The equation of state of the attractive Hubbard model on a chain with triangles, pentagons and five sites per cell

Spin-½ electrons move on an infinite one-dimensional lattice with sites A, B, C, D and E in each cell. Each cell's bonds, with the far end's cell offset in brackets, are of four types:
  α: A–D, B–D, B–E(1), E–A(1)
  β: C–D, C–E
  γ: D–E
  δ: C–C(1)
Coordination numbers are 2 for A and B, and 4 for C, D and E.

  H = −Σ_bonds t T_ij + Σ_sites U d_i,

with T_ij = Σ_σ (c†_iσ c_jσ + h.c.), n_i = n_i↑ + n_i↓ and d_i = n_i↑ n_i↓. Here t = 1 and U = −6. Let e(n) be the ground-state energy per site at n electrons per site. What do bounds on it prove about the chemical potential, the charge gap at n = 8/5 and phase separation?

Bounds are rounded outwards (lower ones down, upper ones up), and the lines' intercepts down. Percentages come from the printed numbers.

Lower bounds come from Anderson's argument. In a symmetry-averaged state equivalent terms have equal means, so one cell of H − μ Σ n_i has the same mean as any cluster operator h with the same total coefficient for each type of term. That mean is at least the lowest level of h over all particle numbers, or the sum of these if several clusters share h. The equivalent sites are A ~ B and D ~ E. The coefficients are optimized on the sites A0 C0 D0 E0 (I) and C0 D0 E0 C1 (II), and then on B0 C0 D0 E0 A1 C1 D1 E1, in 2 s a point. Sites are named by position, so B1 is site B of cell 1. Upper bounds are from matrix-product states of bond dimension up to 56. The gap between the two is given relative to the energy that the upper bound gains over uncorrelated sites, filled at random so as to minimize just the on-site terms.

At n = 8/5, with sites numbered from 1 as listed, the coefficients on four sites, at μ = −1.67, round to
  h on I = −4 T_13 − 0.96 T_23 − 0.28 T_24 − 0.82 T_34 − 12 d_1 + 0.11 d_2 − 10.95 d_3 − 0.14 d_4 + 3.34 n_1 − 0.35 n_2 + 3.3 n_3 − 0.19 n_4.
  h on II = −0.76(T_12 + T_13)/2 − 0.18 T_23 − T_14 − 4.54 d_1 − 1.57 d_4 − 0.91(d_2 + d_3)/2 + 1.67 n_1 + 0.35 n_4 + 0.23(n_2 + n_3)/2.
With 0, 1, 2, … electrons the lowest levels are about 0.00, −1.56, −9.16, −9.84, −10.792, −10.782, −10.796, −10.791, −10.780 on I; 0.00, −0.42, −2.21, −2.30, −2.675, −2.53, −2.670, −2.36, −2.52 on II. The proved minima give e ≥ [−10.7960 − 2.6754 − 1.67 × 8]/5 ≥ −5.367. A separate certificate, not shown, has less rounded coefficients, and its own minima over all particle numbers give −5.366.

The table's other lower bounds, including all those on 8 sites, come from separate certificates that are not shown. Unless stated otherwise, what follows uses the better lower bound in each row. Each certificate holds at every density, as a line of slope μ below e(n).
n | lower bound, 4 sites | lower bound, 8 sites | upper bound | uncorrelated sites | gap | the better bound's line
1/5 | −0.947 | −0.911 | −0.837 | −0.600 | 31% | −0.001 − 4.553n
2/5 | −1.870 | −1.688 | −1.618 | −1.200 | 17% | −0.145 − 3.859n
4/5 | −3.424 | −3.146 | −2.947 | −2.400 | 36% | −0.353 − 3.492n
1 | −4.128 | −3.840 | −3.569 | −3.000 | 48% | −0.63 − 3.21n
6/5 | −4.657 | −4.369 | −4.181 | −3.600 | 32% | −1.361 − 2.507n
8/5 | −5.366 | −5.260 | −5.141 | −4.800 | 35% | −2.065 − 1.997n
9/5 | −5.688 | −5.659 | −5.581 | −5.400 | 43% | −2.583 − 1.709n
Exactly, e(0) = 0 and e(2) = −6.

Since e is convex, its slopes on either side of n lie between those of any chords to a lower and a higher density. The best chords give:
  n = 1/5: μ ≥ (−0.911 − 0)/0.2 ≥ −4.56 and μ ≤ (−1.618 + 0.911)/0.2 ≤ −3.53
  n = 2/5: μ ≥ (−1.688 − 0)/0.4 ≥ −4.22 and μ ≤ (−2.947 + 1.688)/0.4 ≤ −3.14
  n = 4/5: μ ≥ (−3.146 + 1.618)/0.4 ≥ −3.82 and μ ≤ (−4.181 + 3.146)/0.4 ≤ −2.58
  n = 1: μ ≥ (−3.840 + 1.618)/0.6 ≥ −3.71 and μ ≤ (−5.581 + 3.840)/0.8 ≤ −2.17
  n = 6/5: μ ≥ (−4.369 + 1.618)/0.8 ≥ −3.44 and μ ≤ (−6 + 4.369)/0.8 ≤ −2.03
  n = 8/5: μ ≥ (−5.260 + 4.181)/0.4 ≥ −2.70 and μ ≤ (−6 + 5.260)/0.4 ≤ −1.85
  n = 9/5: μ ≥ (−5.659 + 4.181)/0.6 ≥ −2.47 and μ ≤ (−6 + 5.659)/0.2 ≤ −1.70
The charge gap at n = 8/5, the jump of the slope, is at most −1.85 + 2.70 = 0.85. Chords cannot show that it is positive.

If two densities coexist, e is linear between them. That rules out these pairs, and any that enclose them:
  0 and 4/5: mixed with weights 3/4 and 1/4, they have energy at least −0.787, but e(1/5) ≤ −0.837;
  1/5 and 6/5: mixed with weights 4/5 and 1/5, they have energy at least −1.603, but e(2/5) ≤ −1.618;
  2/5 and 8/5: mixed with weights 1/3 and 2/3, they have energy at least −4.070, but e(6/5) ≤ −4.181;
  4/5 and 9/5: mixed with weights 3/5 and 2/5, they have energy at least −4.152, but e(6/5) ≤ −4.181;
  1 and 2: mixed with weights 1/5 and 4/5, they have energy at least −5.568, but e(9/5) ≤ −5.581.

At a given μ the density minimizes e − μn. A line a + sn and a trial value Φ of e − μn then require a + (s − μ)n ≤ Φ.
  At μ = −4 the state with n = 1/5 reaches −0.037, so n ≥ (−0.037 + 0.001)/(−4.553 + 4) ≥ 0.06 and n ≤ (−0.037 + 0.353)/(−3.492 + 4) ≤ 0.63.
  At μ = −3.4 the state with n = 2/5 reaches −0.258, so n ≥ (−0.258 + 0.145)/(−3.859 + 3.4) ≥ 0.24 and n ≤ (−0.258 + 1.361)/(−2.507 + 3.4) ≤ 1.24.
  At μ = −2.8 the state with n = 6/5 reaches −0.821, so n ≥ (−0.821 + 0.353)/(−3.492 + 2.8) ≥ 0.67 and n ≤ (−0.821 + 2.065)/(−1.997 + 2.8) ≤ 1.55.
  At μ = −2.3 the state with n = 8/5 reaches −1.461, so n ≥ (−1.461 + 0.353)/(−3.492 + 2.3) ≥ 0.92 and n ≤ (−1.461 + 2.583)/(−1.709 + 2.3) ≤ 1.90.